19 strictly correlated electrons in a dome-shaped dot

In the continuous plane, 19 electrons have a density ρ ∝ (1 − r²/4)³ for r < 2. Pairs at distance d repel with w = 1/d. V is the least mean repulsion of any plan, a joint distribution of the 19 positions with density ρ.

Bounds on V are rounded outwards (lower ones down, upper ones up), and percentages come from the printed numbers unless stated otherwise.

A first bound uses only ∫r²ρ = 19·0.8 = 15.2. As Σ_{i<j} d² = 19Σ|r_i|² − |Σr_i|², the mean d² of the 171 pairs is at most (1/9)·15.2 ≈ 1.69, and since w is falling and convex in d², V is at least 171 times w at that d²: V ≥ 131.

Upper bounds. The mean number N(r) within r is 1, 2, … at r = 0.232, 0.331, 0.410, 0.479, 0.542, 0.602, 0.659, 0.715, 0.770, 0.826, 0.882, 0.940, 1.00, 1.07, 1.14, 1.22, 1.31, 1.44. Cut ρ into 1900 thin annuli of equal weight, deal them into 100 equally likely configurations, optimize each one's angles and rotate it at random. Placing electrons at N(r) = t, 1 + t, 2 + t, … for 0 < t < 1 gives V ≤ 179.054, the zigzag t, 2 − t, 2 + t, 4 − t, 4 + t, … gives 178.948, and annealing the deal gives 178.786 (10 s).

Lower bounds. Suppose w ≥ g = u(r) + u(r′) + Σ_{l≤L} K_l(r, r′) cos lθ at all radii and mutual angles θ, where each kernel K_l is positive semidefinite. Summed over all pairs and self-pairs, its term is a sum of squared multipole moments, which average at least those of ρ (zero for l > 0). So V ≥ 18∫ρu + ½∬ρρK₀ − ½Σ∫ρK_l(r, r). A semidefinite program finds g in 20 radial splines, and interval arithmetic checks it everywhere, lowering it slightly where needed. Gaps to the best plan are relative to its repulsion:
L | unknowns | V ≥ | gap | time | g at r = r′ = 0.8
0 | 210 | 119.109 | 33% | 5 s | 0.625
1 | 420 | 153.807 | 14% | 8 s | 0.882 + 0.387 cos θ
2 | 630 | 167.529 | 6.3% | 7 s | 1.034 + 0.608 cos θ + 0.199 cos 2θ
3 | 840 | 173.742 | 2.8% | 9 s | 1.137 + 0.769 cos θ + 0.328 cos 2θ + 0.118 cos 3θ
4 | 1050 | 176.589 | 1.2% | 10 s | 1.211 + 0.884 cos θ + 0.424 cos 2θ + 0.193 cos 3θ + 0.067 cos 4θ
6 | 1470 | 178.441 | 0.19% | 17 s | 1.298 + 1.029 cos θ + 0.543 cos 2θ + 0.291 cos 3θ + 0.146 cos 4θ + 0.064 cos 5θ + 0.021 cos 6θ
8 | 1890 | 178.651 | 0.076% | 19 s | 1.329 + 1.080 cos θ + 0.588 cos 2θ + 0.329 cos 3θ + 0.178 cos 4θ + 0.089 cos 5θ + 0.040 cos 6θ + 0.014 cos 7θ + 0.003 cos 8θ
12 | 2730 | 178.654 | 0.074% | 39 s | 1.327 + 1.078 cos θ + 0.586 cos 2θ + 0.328 cos 3θ + 0.177 cos 4θ + 0.089 cos 5θ + 0.040 cos 6θ + 0.014 cos 7θ + 0.004 cos 8θ
Terms of g under 0.0005 in size are left out.

So 178.654 ≤ V ≤ 178.786. What follows is uncertified. In the best plan, multipole fluctuations account for 4% of the unrounded gap (l = 0), 8% (l = 1), 4% (l = 2), 4% (l = 3), 3% (l = 4) and 3% (l = 5). The rest is any other l, w − g on the plan's pairs, and discretization.

The bound's derivative approximates the Kantorovich potential v = δV/δρ; a trap −v would balance the repulsion. The last three columns are averages over the best plan, for an electron at r and for the count within r:
r | N(r) | ρ | v − v(1.6) | r² × outward force | distance to nearest neighbour | count's variance
0.1 | 0.19 | 6.0 | 15.6 | 0.02 | 0.42 | 0.2
0.18 | 0.61 | 5.9 | 15.3 | 0.14 | 0.42 | 0.2
0.38 | 2.60 | 5.4 | 14.0 | 1.22 | 0.44 | 0.4
0.51 | 4.48 | 4.9 | 12.7 | 2.92 | 0.43 | 0.5
0.63 | 6.49 | 4.4 | 11.3 | 4.99 | 0.45 | 0.2
0.74 | 8.46 | 3.9 | 9.85 | 7.44 | 0.46 | 0.8
0.85 | 10.44 | 3.3 | 8.34 | 10.08 | 0.51 | 0.4
0.97 | 12.50 | 2.7 | 6.67 | 12.65 | 0.54 | 0.5
1.1 | 14.50 | 2.1 | 4.95 | 15.25 | 0.58 | 1.1
1.3 | 16.89 | 1.2 | 2.64 | 17.54 | 0.66 | 0.7
1.5 | 18.30 | 0.51 | 0.779 | 18.59 | 0.78 | 0.3
1.6 | 18.68 | 0.28 | 0 | 18.80 | 0.87 | 0.2

How closely the rounded series for g follow w at r = r′ = 0.8:
θ | w | L = 1 | L = 2 | L = 4 | L = 12
15° | 4.788 | 1.256 | 1.794 | 2.602 | 3.214
30° | 2.415 | 1.217 | 1.660 | 2.155 | 2.334
45° | 1.633 | 1.156 | 1.464 | 1.633 | 1.631
60° | 1.250 | 1.076 | 1.239 | 1.215 | 1.246
75° | 1.027 | 0.982 | 1.019 | 0.970 | 1.026
90° | 0.884 | 0.882 | 0.835 | 0.854 | 0.882
105° | 0.788 | 0.782 | 0.704 | 0.785 | 0.786
120° | 0.722 | 0.689 | 0.631 | 0.717 | 0.721
150° | 0.647 | 0.547 | 0.607 | 0.624 | 0.645
180° | 0.625 | 0.495 | 0.625 | 0.625 | 0.625

Each program's dual is a relaxed pair distribution. In any plan 19 + 2⟨Σ_{i<j} cos lθ⟩ is a mean square, but these distributions need to keep it nonnegative only for l ≤ L:
l | L = 1 | L = 2 | L = 4 | L = 12 | plan
1 | 0.05 | 0.2 | 0.1 | 0.1 | 0.1
2 | −314 | 0.3 | 1.1 | 0.3 | 0.3
3 | 71 | −299 | 0.9 | 4 | 4
4 | 335 | 88 | 3 | 2.3 | 1.6
5 | −64 | 46 | −246 | 0.6 | 1.2
6 | −269 | 293 | 106 | 22 | 25